Josephson array at offset charge 1/5 on the stacked triangular lattice: moment bootstrap

On the infinite stacked triangular lattice (triangular layers directly above one another), each site has a phase θ and an integer charge n = −i∂/∂θ. A site has 6 in-plane bonds and 2 interlayer bonds. With ν = n − 1/5 and θ_ij = θ_i − θ_j,
H = ½ Σ ν_i² − 0.02 Σ_in-plane cos θ_ij − 0.04 Σ_interlayer cos θ_ij.
Bound the ground-state energy per site, e.

Bounds and proved ranges are rounded outwards (lower ends down, upper ends up). Gaps come from the rounded bounds.

A first lower bound is an uncertainty relation. Let C + iS = 0.02 Σ_in-plane exp i(θ − θ_j) + 0.04 Σ_interlayer exp i(θ − θ_j) around a site, so that C² + S² ≤ 0.04. For A = ν − i(0.9)S, A†A ≥ 0 reads ν² ≥ 0.9C − 0.81S². A site's energy is at least ½ν² − ½C ≥ 0.405C² − 0.05C − 0.0162, so e ≥ −0.018. Using instead ν² ≥ 0.04 and C ≤ 0.2 gives −0.08.

Trial states give the upper bounds 0.02 from mean-field theory, which has n = 0; 0.01941 from a product of clusters of 4 sites. A pair gas starts from n = 0 everywhere, with energy 0.02. Exciting a bond to the normalized first-order correction to its two sites costs Δ = 1, with matrix element τ = 0.01√2 and 0.02√2 on in-plane and interlayer bonds. Let ψ be the square root of a distribution that excites disjoint bonds with weight y² each, y = 0.014 and 0.028. As ψ ≥ 0 and no off-diagonal element of H is positive, other hops can be dropped, and a bond that is excited with probability w adds at most w(Δ − 2τ/y). The monomer–dimer recursion gives w ≥ 0.0001949 and 0.0007803. With 3 and 1 bonds per site that adds at most −0.00139, so e ≤ 0.01861.

The bootstrap works with the moments of a large periodic lattice's ground state, which stays a ground state when averaged over the space group, complex conjugation and the global phase. Let 1 be a neighbour of site 0 across an in-plane bond and 2 be a neighbour across an interlayer bond, with a prime for another such neighbour, and average over the choices. Products are Weyl-ordered. Then
e = ½⟨ν²⟩ − 0.06⟨cos(θ₀ − θ₁)⟩ − 0.04⟨cos(θ₀ − θ₂)⟩.
Minimizing this under constraints that the ground state obeys gives a lower bound. For any operators O, the matrix ⟨O†O′⟩ is positive (positivity), and ⟨[H, O]⟩ = 0 (stationarity). As no O can lower the energy, the matrix G(O, O′) = ½⟨O†[H, O′] + O′†[H, O]⟩ is positive too (stability). For example,
⟨[H, ν₀ exp i(θ₀ − θ₁)]⟩ = −0.01 − 0.05⟨cos(θ₁ − θ₁′)⟩ − 0.04⟨cos(θ₁ − θ₂)⟩ − ⟨ν₀ν₁ cos(θ₀ − θ₁)⟩ + ⟨ν₀² cos(θ₀ − θ₁)⟩ + 0.01⟨cos(2θ₀ − 2θ₁)⟩ + 0.05⟨cos(2θ₀ − θ₁ − θ₁′)⟩ + 0.04⟨cos(2θ₀ − θ₁ − θ₂)⟩ = 0
⟨[H, ν₀ exp i(θ₀ − θ₂)]⟩ = −0.02 − 0.06⟨cos(θ₁ − θ₂)⟩ − 0.02⟨cos(θ₂ − θ₂′)⟩ − ⟨ν₀ν₂ cos(θ₀ − θ₂)⟩ + ⟨ν₀² cos(θ₀ − θ₂)⟩ + 0.02⟨cos(2θ₀ − 2θ₂)⟩ + 0.06⟨cos(2θ₀ − θ₁ − θ₂)⟩ + 0.02⟨cos(2θ₀ − θ₂ − θ₂′)⟩ = 0
G(exp(iθ), exp(iθ)) = 1/2 + ⟨ν⟩
G(exp(−iθ), exp(−iθ)) = 1/2 − ⟨ν⟩
G(exp i(θ₀ − θ₁), exp i(θ₀ − θ₁)) = 1

The first rung is positivity for the operators 1, ν₀, and ν_j and exp ±iθ_0j for the 8 neighbours j of site 0. Later rungs add stationarity and stability, which grow with the moments in use, and these groups of operators (not counting any that the first rung has):
phases (9 operators): exp iθ within one step
doubles (16 operators): exp 2iθ_ij on bonds at site 0
kicks (100 operators): exp iθ_i times 1, ν_i, ν_j or exp iθ_ij, and adjoints, on the same bonds
currents (32 operators): ν_i exp ±iθ_ij there
integers: ⟨O†N(N − 1)O′⟩ is positive for phase factors O, as N = n₀ or n₀ + n_j is a whole number
Each dual certificate is checked in interval arithmetic. Its residual is controlled by a priori bounds from ⟨ν²⟩ ≤ 0.25, which holds because e is at most the energy of n = 0.

Each row keeps the earlier constraints. Where there was a choice, the first column shows the gap that each candidate would leave, and the best was taken. Gaps to 0.01861 are relative to the best trial state's gain over the state n = 0, which is 0.02 − 0.01861 = 0.00139.
gap if added | added | moments | largest matrix | e ≥ | gap | seconds (other candidates excluded)
– | first rung | 29 | 26 | −0.00936 | 2012% | 0.02
phases 2012%, doubles 1766%, kicks 1476%, currents 1476%, integers 563%, stationarity 2012%, stability 2012% | integers | 198 | 26 | 0.01078 | 563% | 0.1
phases 501%, doubles 433%, kicks 42%, currents 40%, stationarity 514%, stability 556% | currents | 212 | 58 | 0.01806 | 40% | 0.2
phases 39%, doubles 35%, kicks 37%, stationarity 37%, stability 40% | doubles | 260 | 74 | 0.01812 | 35% | 0.2
phases 35%, kicks 35%, stationarity 34%, stability 35% | stationarity | 260 | 74 | 0.01814 | 34% | 0.2
phases 34%, kicks 34%, stability 34% | phases | 260 | 74 | 0.01814 | 34% | 0.3
kicks 34%, stability 34% | kicks | 260 | 74 | 0.01814 | 34% | 0.4
– | stability | 281 | 74 | 0.01814 | 34% | 0.5
The last rung has 20 stationarity equations. Its gap is 1471% without integers, 37% without currents, 35% without stationarity, 35% without doubles and still 34% without any one of phases, kicks or stability.

Some optimal moments of the first and last rungs follow. They are uncertified, and quantities at an optimum use their unrounded values. Extremizing a moment on the last rung, with the energy held below the best trial state's, proves a range for it. A dash marks a first-rung moment that isn't in e.
moment | first rung | last rung | proved range
⟨ν⟩ | – | −0.1998 | −0.2022 to −0.1964
⟨ν²⟩ | 0.0185 | 0.0455 | 0.0423 to 0.0494
⟨cos(θ₀ − θ₁)⟩ | 0.174 | 0.039 | 0.014 to 0.054
⟨cos(θ₀ − θ₂)⟩ | 0.205 | 0.057 | 0.030 to 0.072
⟨ν₀ν₁⟩ | – | 0.0394 | 0.0364 to 0.0417
⟨cos(2θ₀ − 2θ₁)⟩ | – | −0.0013 | −0.0054 to 0.0042
The bounds leave open whether the mean charge ⟨n⟩ = ⟨ν⟩ + 1/5 is exactly 0. In all, 0.01814 ≤ e ≤ 0.01861. Fitted to the last rung's moments, the operator A ≈ ν₀ + 0.2 − 0.026i Σ_in-plane sin θ_0j − 0.045i Σ_interlayer sin θ_0j + 0.0008i Σ_in-plane sin 2θ_0j − 0.0012i Σ_interlayer sin 2θ_0j has ⟨A†A⟩ = 5.4×10⁻⁶ before rounding, against 0.046 for its first term alone, so its square is a nearly tight constraint.

With integers, currents, doubles, stationarity and phases added, at other Josephson couplings:
factor | e ≥ | trial state's e | ⟨ν⟩
1/4 | 0.0199070 | 0.0199126 | −0.20003 to −0.19997
1/2 | 0.019602 | 0.019651 | −0.20024 to −0.19976
2 | 0.0077 | 0.0146 | −0.23 to −0.07
4 | −0.064 | −0.030 | −0.29 to 0.21